Building Bazley's bound for ¹A₁, ³B₂ and ¹B₂ in He₂H₃⁵⁺ (regular pentagon, R = 1.5 bohr)

Two electrons move in the continuum around fixed nuclei: He(1), He(2), H(1), H(2) and H(3) go round a regular pentagon of side R, where R = 1.5. In atomic units Ĥ = h₁ + h₂ + 1/r₁₂, with h = −∇²/2 − 2/r_He(1) − 2/r_He(2) − 1/r_H(1) − 1/r_H(2) − 1/r_H(3). Energies omit the nuclear repulsion, 2·1/1.5 + 2·2/1.5 + 4/1.5 + 1/2.427 + 4·2/2.427 ≈ 10.375. The point group is C2v, with He(1) at (0, 0.75, −0.74), H(1) at (0, −1.21, 0.69) and H(2) at (0, 0, 1.57) and the others placed by symmetry. In each of the sectors ¹A₁ (totally symmetric), ³B₂ (transforming like y) and ¹B₂, the levels are E₀ ≤ E₁ ≤ …, with each multiplet counted once. Which configurations carry the lower bound on E₀?

Bounds are rounded outwards (lower ones down, upper ones up). Gaps and percentages come from the printed numbers.

The states of h below −1.61 are counted by the eigenvalues above 1 of its Birman–Schwinger kernel. Expanding that in 1425 Sturmians, with a bound on the rest, shows that eigenvalue number 16 is at most 0.975, so there are only 15: 7×a₁ + 4×b₂ + 3×b₁ + a₂. Gaussian orbitals |i⟩ approximate those, and 3×b₂ + 5×a₁ + a₂ + b₁ more, marked °, allow for correlation. Bounds on their residuals prove h ≥ Σ eᵢ|i⟩⟨i| − 1.61(1 − P), where P projects on all 25. These are the main ones used below, with their radius about the centre of charge, their mean inverse distance from each kind of centre (which shows where they sit) and their e:

orbital | √⟨r²⟩ | ⟨1/r_He(1)⟩ | ⟨1/r_H(1)⟩ | ⟨1/r_H(2)⟩ | e
1a₁ | 1.15 | 1.35 | 0.58 | 0.46 | −5.192
1b₂ | 1.32 | 1.38 | 0.60 | 0.43 | −4.352
2a₁ | 1.49 | 0.64 | 0.81 | 0.96 | −3.721
2b₂ | 1.73 | 0.66 | 0.93 | 0.62 | −2.984
4a₁ | 2.0 | 0.65 | 0.55 | 0.45 | −2.555
5a₁ | 2.2 | 0.61 | 0.44 | 0.47 | −2.196
3b₂ | 2.7 | 0.54 | 0.41 | 0.33 | −2.002
7a₁ | 2.4 | 0.52 | 0.55 | 0.54 | −1.800
8a₁° | 2.3 | 0.66 | 0.57 | 0.49 | −1.431
11a₁° | 2.3 | 0.99 | 0.52 | 0.44 | −1.041
6b₂° | 2.4 | 0.78 | 0.50 | 0.39 | −0.984

Without repulsion a configuration has its bare energy, the sum of its e. A state with an electron outside P is only known to lie above −5.192 − 1.61 = −6.802, a ceiling on every bound from these orbitals. Bazley's projection restores part of the repulsion: by Cauchy–Schwarz, 1/r₁₂ is at least the operator that is (Q r₁₂ Q)⁻¹ on a set Q of configurations and 0 elsewhere, so that replacement lowers every level. A bound is set either by an eigenvalue of the matrix inside Q or by something left outside. Q starts from the lowest configuration. Each later step adds the lowest one outside if that holds the bound down, and otherwise the one that gains most at that step. The first few give a certificate: with their bare energies D on a diagonal and a rounded matrix M ≥ Q r₁₂ Q, completing squares in D + M⁻¹ − x leaves as many negative ones as there are eigenvalues below x. That is done with the exact M⁻¹ and shown rounded, without terms under 0.0005, and rounding M and x can leave it a little below the table's row for the same configurations. The conclusions use each table's last row, and not these short certificates.

¹A₁ has 12·13/2 (a₁⊗a₁) + 7·8/2 (b₂⊗b₂) + 4·5/2 (b₁⊗b₁) + 2·3/2 (a₂⊗a₂) = 119 configurations. From above, 256 correlated Gaussians give −9.4576, which leaves 0.9264 to recover from bare (1a₁)².

added to Q | its bare energy | bound set by | E₀ ≥ | recovered
(1a₁)² | −5.192 − 5.192 = −10.384 | Q's matrix | −9.601 | 84.5%
(1b₂)² | −4.352 − 4.352 = −8.704 | Q's matrix | −9.571 | 87.8%
1a₁ 4a₁ | −5.192 − 2.555 = −7.747 | Q's matrix | −9.557 | 89.3%
1a₁ 2a₁ | −5.192 − 3.721 = −8.913 | Q's matrix | −9.551 | 89.9%
1a₁ 11a₁° | −5.192 − 1.041 = −6.233 | Q's matrix | −9.547 | 90.3%
1a₁ 5a₁ | −5.192 − 2.196 = −7.388 | Q's matrix | −9.540 | 91.1%
1a₁ 8a₁° | −5.192 − 1.431 = −6.623 | Q's matrix | −9.535 | 91.6%
all 119 |  | Q's matrix | −9.499 | 95.5%

For the first three, with x = −9.558:

rows of M | rows of M⁻¹, to four decimals | diagonal of D + M⁻¹ − x
1.278  −0.355  −0.265 | 0.8527  0.1851  0.0909 | 0.0267
−0.355  1.517  0.242 | 0.1851  0.7124  −0.0619 | 1.5664
−0.265  0.242  1.994 | 0.0909  −0.0619  0.5211 | 2.3321

The quadratic form is about 2.332(v₃ + 0.039v₁ − 0.027v₂)² + 1.565(v₂ + 0.120v₁)² + 0.0007v₁². Outside Q nothing is below 1a₁ 2a₁ at −8.913, so E₀ ≥ −9.558, against the table's −9.557.

³B₂ has 12·7 (a₁⊗b₂) + 4·2 (b₁⊗a₂) = 92 configurations. From above, 256 correlated Gaussians give −8.9196, which leaves 0.6244 to recover from bare 1a₁ 1b₂.

added to Q | its bare energy | bound set by | E₀ ≥ | recovered
1a₁ 1b₂ | −5.192 − 4.352 = −9.544 | Q's matrix | −8.979 | 90.5%
1b₂ 4a₁ | −4.352 − 2.555 = −6.907 | Q's matrix | −8.965 | 92.7%
1b₂ 8a₁° | −4.352 − 1.431 = −5.783 | Q's matrix | −8.961 | 93.4%
1a₁ 3b₂ | −5.192 − 2.002 = −7.194 | Q's matrix | −8.958 | 93.9%
1a₁ 6b₂° | −5.192 − 0.984 = −6.176 | Q's matrix | −8.955 | 94.3%
1a₁ 2b₂ | −5.192 − 2.984 = −8.176 | Q's matrix | −8.953 | 94.7%
1b₂ 7a₁ | −4.352 − 1.800 = −6.152 | Q's matrix | −8.951 | 95.0%
all 92 |  | Q's matrix | −8.932 | 98.0%

For the first three, with x = −8.962:

rows of M | rows of M⁻¹, to four decimals | diagonal of D + M⁻¹ − x
1.768  −0.333  −0.113 | 0.5874  0.0989  0.0495 | 0.0054
−0.333  2.228  −0.500 | 0.0989  0.4881  0.1090 | 2.5431
−0.113  −0.500  2.341 | 0.0495  0.1090  0.4528 | 3.6318

The quadratic form is about 3.632(v₃ + 0.014v₁ + 0.030v₂)² + 2.540(v₂ + 0.038v₁)² + 0.0010v₁². Outside Q nothing is below 1a₁ 2b₂ at −8.176, so E₀ ≥ −8.962, against the table's −8.961.

¹B₂ has 12·7 (a₁⊗b₂) + 4·2 (b₁⊗a₂) = 92 configurations. From above, 256 correlated Gaussians give −8.4014, which leaves 1.1426 to recover from bare 1a₁ 1b₂.

added to Q | its bare energy | bound set by | E₀ ≥ | recovered
1a₁ 1b₂ | −5.192 − 4.352 = −9.544 | Q's matrix | −8.598 | 82.8%
1a₁ 3b₂ | −5.192 − 2.002 = −7.194 | Q's matrix | −8.583 | 84.1%
1a₁ 6b₂° | −5.192 − 0.984 = −6.176 | Q's matrix | −8.573 | 85.0%
1b₂ 5a₁ | −4.352 − 2.196 = −6.548 | Q's matrix | −8.564 | 85.8%
1a₁ 2b₂ | −5.192 − 2.984 = −8.176 | Q's matrix | −8.555 | 86.6%
1b₂ 11a₁° | −4.352 − 1.041 = −5.393 | Q's matrix | −8.548 | 87.2%
2a₁ 2b₂ | −3.721 − 2.984 = −6.705 | Q's matrix | −8.541 | 87.8%
all 92 |  | Q's matrix | −8.484 | 92.8%

For the first three, with x = −8.574:

rows of M | rows of M⁻¹, to four decimals | diagonal of D + M⁻¹ − x
1.057  −0.226  −0.123 | 0.9790  0.1073  0.0854 | 0.0090
−0.226  2.558  −0.624 | 0.1073  0.4319  0.1289 | 1.8119
−0.123  −0.624  2.193 | 0.0854  0.1289  0.4975 | 2.8955

The quadratic form is about 2.895(v₃ + 0.030v₁ + 0.045v₂)² + 1.806(v₂ + 0.057v₁)² + 0.0005v₁². Outside Q nothing is below 1a₁ 2b₂ at −8.176, so E₀ ≥ −8.574, against the table's −8.573.

Taking out of the full Q every configuration with an orbital of one symmetry lowers the bounds by:

orbitals | ¹A₁ | ³B₂ | ¹B₂
a₁ | 0.885 (to bare (1a₁)²) | 0.612 (to bare 1a₁ 1b₂) | 1.060 (to bare 1a₁ 1b₂)
b₂ | 0.039 | 0.612 (to bare 1a₁ 1b₂) | 1.060 (to bare 1a₁ 1b₂)
b₁ | 0.006 | 0.001 | 0.008
a₂ | 0.001 | 0.001 | 0.008

The full bounds took 23 s. In the vector that attains each (uncertified), the slack comes from the projected repulsion and from replacing h by e. Those two parts reach from the unrounded bound up to that vector's own true energy, and so need not add up to the gap to the Gaussians' upper bound. That gap is also given relative to the ionization energy (the ion's ground energy, from a separate trial function, less this level's upper bound: −5.190 + 9.457 = 4.267 for ¹A₁, −5.190 + 8.919 = 3.729 for ³B₂, −5.190 + 8.401 = 3.211 for ¹B₂).

sector | leading weights | true − projected repulsion | ⟨h₁ + h₂⟩ − bare | gap
¹A₁ | (1a₁)² 0.964, (1b₂)² 0.021, 1a₁ 2a₁ 0.0070 | 0.8629 − 0.8179 = 0.0450 | 0.0044 | 0.0414 (0.97%)
³B₂ | 1a₁ 1b₂ 0.994, 1b₂ 4a₁ 0.0016, 1a₁ 2b₂ 0.0015 | 0.6062 − 0.5984 = 0.0078 | 0.0049 | 0.0124 (0.33%)
¹B₂ | 1a₁ 1b₂ 0.957, 1a₁ 2b₂ 0.022, 1b₂ 2a₁ 0.0063 | 1.0755 − 0.9807 = 0.0948 | 0.0068 | 0.0826 (2.6%)